Be₂⁷⁺ at a bond length of 6, lowest δu state: a short moment bootstrap, with its complete proof

An electron moves around two fixed nuclei on the z axis: A, of charge 4, at z = −3, and B, of charge 4, at z = 3. Its distances are a from A and b from B. E is the lowest level with angular momentum 2 about the z axis that is odd in z. In atomic units, without the constant Coulomb energy between A and B,
  H = −∇²/2 + V, with V = −4/a − 4/b.
A large variational calculation gives a computed E, which guides the searches but is not used in the proofs. The task is to bound E from both sides without a basis set, by a proof that can be checked by hand.

Use the prolate spheroidal coordinates λ = (a + b)/6 and μ = (a − b)/6, and let p = λ² − μ², so that λ ≥ 1, −1 ≤ μ ≤ 1 and V = −8λ/(3p). The lowest state is unique and has no nodes beyond those that its symmetry forces, so it is χ times a function of λ and μ that is even in μ, where χ = (x + iy)²z. As ∇²χ = 0, ∇²(χf) = χΔf, where Δf = ∇²f + 2∇χ·∇f/χ. Then
  |∇λ|² = (λ² − 1)/(9p), |∇μ|² = (1 − μ²)/(9p), ∇λ·∇μ = 0, Δλ = 8λ/(9p) − 2/(9λp), Δμ = 2/(9μp) − 8μ/(9p).

Let ψ be the lowest state, ⟨X⟩ the mean of X with weight |ψ|², and g = ∇ ln(ψ/χ). For any function f, ⟨f(H − E)⟩ = 0, which after integrating by parts reads
  ⟨f|g|²/2 + f(V − E) − Δf/4⟩ = 0.
For any vector field Y, integrating by parts gives
  ⟨Y·g + div Y/2⟩ = 0,
where div includes the weight |χ|², so that div(h∇v) = ∇h·∇v + hΔv. Here Y and ∇f must stay bounded near the charges, have no jumps, and grow at most like a power, so that no boundary term is left. The bootstrap keeps a few of these identities, forgets that they come from a wave function, and allows any probability distribution of the configuration and of g that satisfies them. The bound is the lowest energy of any allowed distribution. An identity that this distribution already satisfies can't improve it alone. One that it violates may not either, if other distributions tie with it. To prove a bound, add the identities with multipliers, so that f and Y become sums. Completing the square in g gives
  ⟨f(V − E) − Δf/4 + div Y/2 − |Y|²/(2f)⟩ ≤ 0, provided that f ≥ 0.
So if the function in these brackets is nowhere negative with E₀ in place of E, then (E − E₀)⟨f⟩ ≥ 0, and E ≥ E₀. “Proved” means that this was verified rigorously for all configurations by Bernstein subdivision. Proved bounds are rounded outwards, the window comes from the printed bounds, and its percentage is rounded up. Limits are for ε → 0⁺, and a vanishing probability can still add to a mean that is large there. The distributions are rounded, so they meet even the kept identities only to within about 3% of their terms.

Each round scans a list of 15 simple identities for single additions, taking each f with its matching Y. It also looks for groups, by adding all the identities up to some degree and, if they gain, dropping the least useful in turn. It sets aside additions that gain too little, are numerically doubtful, or would make more than 6 identities in all. Of the rest it keeps the one with the largest estimate of ln(old gap/new gap)/(n + 1), even if another has a better bound. Here n is the number of identities added, and the gap is to the computed E. Any other additions shown are picked afterwards, and only if their bounds are worse and don't nearly tie. The tests on the distributions also come afterwards, and play no part in the choice.

Start with (1) and (2):
  (1) f = 1: ⟨|g|²⟩/2 − 8⟨λ/p⟩/3 − E = 0.
  (2) Y = ∇λ: ⟨∇λ·g⟩ + 4⟨λ/p⟩/9 − ⟨1/(λp)⟩/9 = 0.
With f = 1 and Y = 8∇λ, E ≥ −3.6 is proved.
The allowed distribution with the lowest energy is about this one (computed), which no wave function has:
  probability 1 at λ = 1/ε + 1, μ = 0 (far away, in the midplane), with g = −8∇λ
  probability 5.3ε at λ = 1 + ε, μ = 1 (at B), with g = −8∇λ

Round 1. Some of the candidate identities, tested on this distribution with E = −3.6:
  (3) Y = μ∇μ: ⟨μ∇μ·g⟩ + ⟨1/p⟩/6 − ⟨μ²/p⟩/2 = 0.
    Here the left side is 0 + 0.44 − 1.33 ≈ −0.89.
  (4) f = λ: ⟨λ|g|²⟩/2 + ⟨1/(λp)⟩/18 − 2⟨λ/p⟩/9 − 8⟨λ²/p⟩/3 − E⟨λ⟩ = 0.
    Here the left side tends to +∞.
  (5) Y = λ∇λ: ⟨λ∇λ·g⟩ + ⟨λ²/p⟩/2 − ⟨1/p⟩/6 = 0.
    Here the left side tends to −∞.
  (6) Y = λμ∇μ: ⟨λμ∇μ·g⟩ + ⟨λ/p⟩/6 − ⟨λμ²/p⟩/2 = 0.
    Here the left side is 0 + 0.44 − 1.33 ≈ −0.89.
Adding identities to those kept so far would give (computed):
  (3): E ≥ −1.58
  (4) and (5): E ≥ −2.87
  (6): E ≥ −1.65
Keep (3). With f = 1 and Y = 5.263∇λ − 3.1μ∇μ, E ≥ −1.576 is proved.
The allowed distribution with the lowest energy is about this one (computed), which no wave function has:
  probability 0.6 at λ = 4, μ = 0.7 (9.9 from B), with g = −5.26∇λ + 2.17∇μ
  probability 0.4 at λ = 1, μ = 0.71 (between A and B, 0.87 from B), with g = −5.26∇λ + 2.2∇μ

Round 2. Some of the candidate identities, tested on this distribution with E = −1.576:
  (7) f = λ²: ⟨λ²|g|²⟩/2 + ⟨1/p⟩/6 − ⟨λ²/p⟩/2 − 8⟨λ³/p⟩/3 − E⟨λ²⟩ = 0.
    Here the left side is 14.5 + 0.1 − 0.7 − 8.8 + 15.8 ≈ 20.9.
  (8) Y = λ²∇λ: ⟨λ²∇λ·g⟩ + 5⟨λ³/p⟩/9 − 2⟨λ/p⟩/9 = 0.
    Here the left side is −5.43 + 1.82 − 0.21 ≈ −3.82.
  (9) Y = μ²∇λ: ⟨μ²∇λ·g⟩ + 4⟨λμ²/p⟩/9 − ⟨μ²/(λp)⟩/9 = 0.
    Here the left side is −0.166 + 0.214 − 0.046 ≈ 0.002.
  (4) as above.
    Here the left side is 3.70 + 0.05 − 0.21 − 3.80 + 4.41 ≈ 4.15.
Adding identities to those kept so far would give (computed):
  (7) and (8): E ≥ −1.538
  (9): no gain (meaning under about 1% of what is left to gain)
  (4): E ≥ −1.536
Keep (4). The optimum is near f = 1 + 0.0509λ and Y = 5.62∇λ − 3.28μ∇μ.
The search goes on, and adds identities in one more round. A short proof is then sought for each round in turn, from the last back, and this is the latest round that gives one. The best bound proved along the way, by Bernstein subdivision, is E ≥ −1.5237, with f = 1 + 0.05λ and Y = 5.585∇λ + (0.74μ³ − 3.67μ)∇μ.

For a short proof, settle for E₀ = −1.54. Try larger and larger scales for the multipliers, rounding them to whole numbers one at a time and optimizing the rest again. The shortest proof found has f = 19 + λ and Y = 107∇λ − 62μ∇μ. Then
  Δf = 2(4λ − 1/λ)/(9p)
  div Y = −2(107/λ + 93 − 428λ − 279μ²)/(9p)
  |Y|² = 11449(λ² − 1)/(9p) + 3844μ²(1 − μ²)/(9p)
  U = f(V − E₀) − Δf/4 + div Y/2 = (−106.5/λ − 3(31 + 10λ + 8λ² − 93μ²) + 13.86p(19 + λ))/(9p)
No term of f is negative, so it remains to show that 2fU ≥ |Y|². Multiply by D = 225λ(λ² − μ²), which is positive:
  2DU = −5325 − 4650λ − 1500λ² + 11967λ³ + 783λμ² + 693λ⁴ − 693λ²μ²
  D|Y|² = −286225λ + 286225λ³ + 96100λμ² − 96100λμ⁴
  N = D(2fU − |Y|²) = −101175 + 192550λ − 33150λ² − 60352λ³ − 81223λμ² + 25134λ⁴ − 12384λ²μ² + 693λ⁵ − 693λ³μ² + 96100λμ⁴
Using the symmetry, put λ = 1 + v, with 0 ≤ μ ≤ 1 and v ≥ 0. Then
  N = 23700 + 49195v − 94300μ² − 56472v² − 108070μ²v + 47114v³ + 96100μ⁴ − 14463μ²v² + 28599v⁴ + 96100μ⁴v − 693μ²v³ + 693v⁵
Rounding each coefficient down gives N ≥ Q, where
  Q = 23700 + 49100v − 94300μ² − 56500v² − 109000μ²v + 47100v³ + 96100μ⁴ − 14500μ²v² + 28500v⁴ + 96100μ⁴v − 693μ²v³ + 693v⁵
    = 1000v(1 − 2v)²(17 + 7v) + 25(5 + 84v)(6 − 11μ²)²/3 + 22200(1 − 2μ²)² + 100(22 + 60v + μ²v)(μ² − v)² + 100v(1 − μ²)²(190 + 48v + 14μ² + 18v² + 21μ²v + 9μ²v²)/3 + 100v(1 − μ⁶)(17 + 21v + 9v²)/3 + 200v³ + 175μ⁴/3 + 500v⁴ + 107μ²v³ + 693v⁵
In the final forms, every term is a product of squares and of factors that are nonnegative in the allowed ranges, so N ≥ 0 everywhere, and E ≥ −1.54.

For an upper bound, try ψ = χP exp(−S), with S = αλ and P a polynomial. With the parameters optimized (computed), a constant polynomial gives −1.4499.
For one more term in it, seven candidates are tried. The best, and a few of those that do clearly worse, would give:
  λ³: −1.4500
  λ²μ²: −1.5087
  μ²: −1.5110
Keep μ².
The other six are tried for the next term, and are listed in the same way:
  λμ²: −1.5110
  μ⁴: −1.5144
  λ: −1.5110
Keep μ⁴.

Take S = 26λ/5 and P = 2 + 3μ² + 4μ⁴. By the variational principle E ≤ ⟨WP² + |∇P|²/2⟩/⟨P²⟩, where ⟨X⟩ is now the mean of X with weight |χ|² exp(−2S). Here
  W = V + ΔS/2 − |∇S|²/2 = −2(65/λ − 169 + 40λ + 169λ²)/(225p)
  P² = 4 + 12μ² + 25μ⁴ + 24μ⁶ + 16μ⁸
  |∇P|²/2 = 2(9μ² + 39μ⁴ + 16μ⁶ − 64μ⁸)/(9p)
The volume element times |χ|² is proportional to λ²μ²(1 − μ²)²(λ² − 1)²(λ² − μ²), with μ from 0 to 1 and λ from 1 to ∞. Every integrand is then a polynomial times exp(−kλ), and the integrals Aₙ of λⁿ exp(−kλ) obey Aₙ = A₀ + nAₙ₋₁/k.
With the exact means, ⟨P²⟩ ≈ 13.2392 and ⟨WP² + |∇P|²/2⟩ ≈ −20.0487, which proves E ≤ −1.5143.

Together, −1.54 ≤ E ≤ −1.5143, a window of 0.0257. The continuum for this symmetry starts at 0, so the state is bound, and the window is at most 1.7% of its binding energy.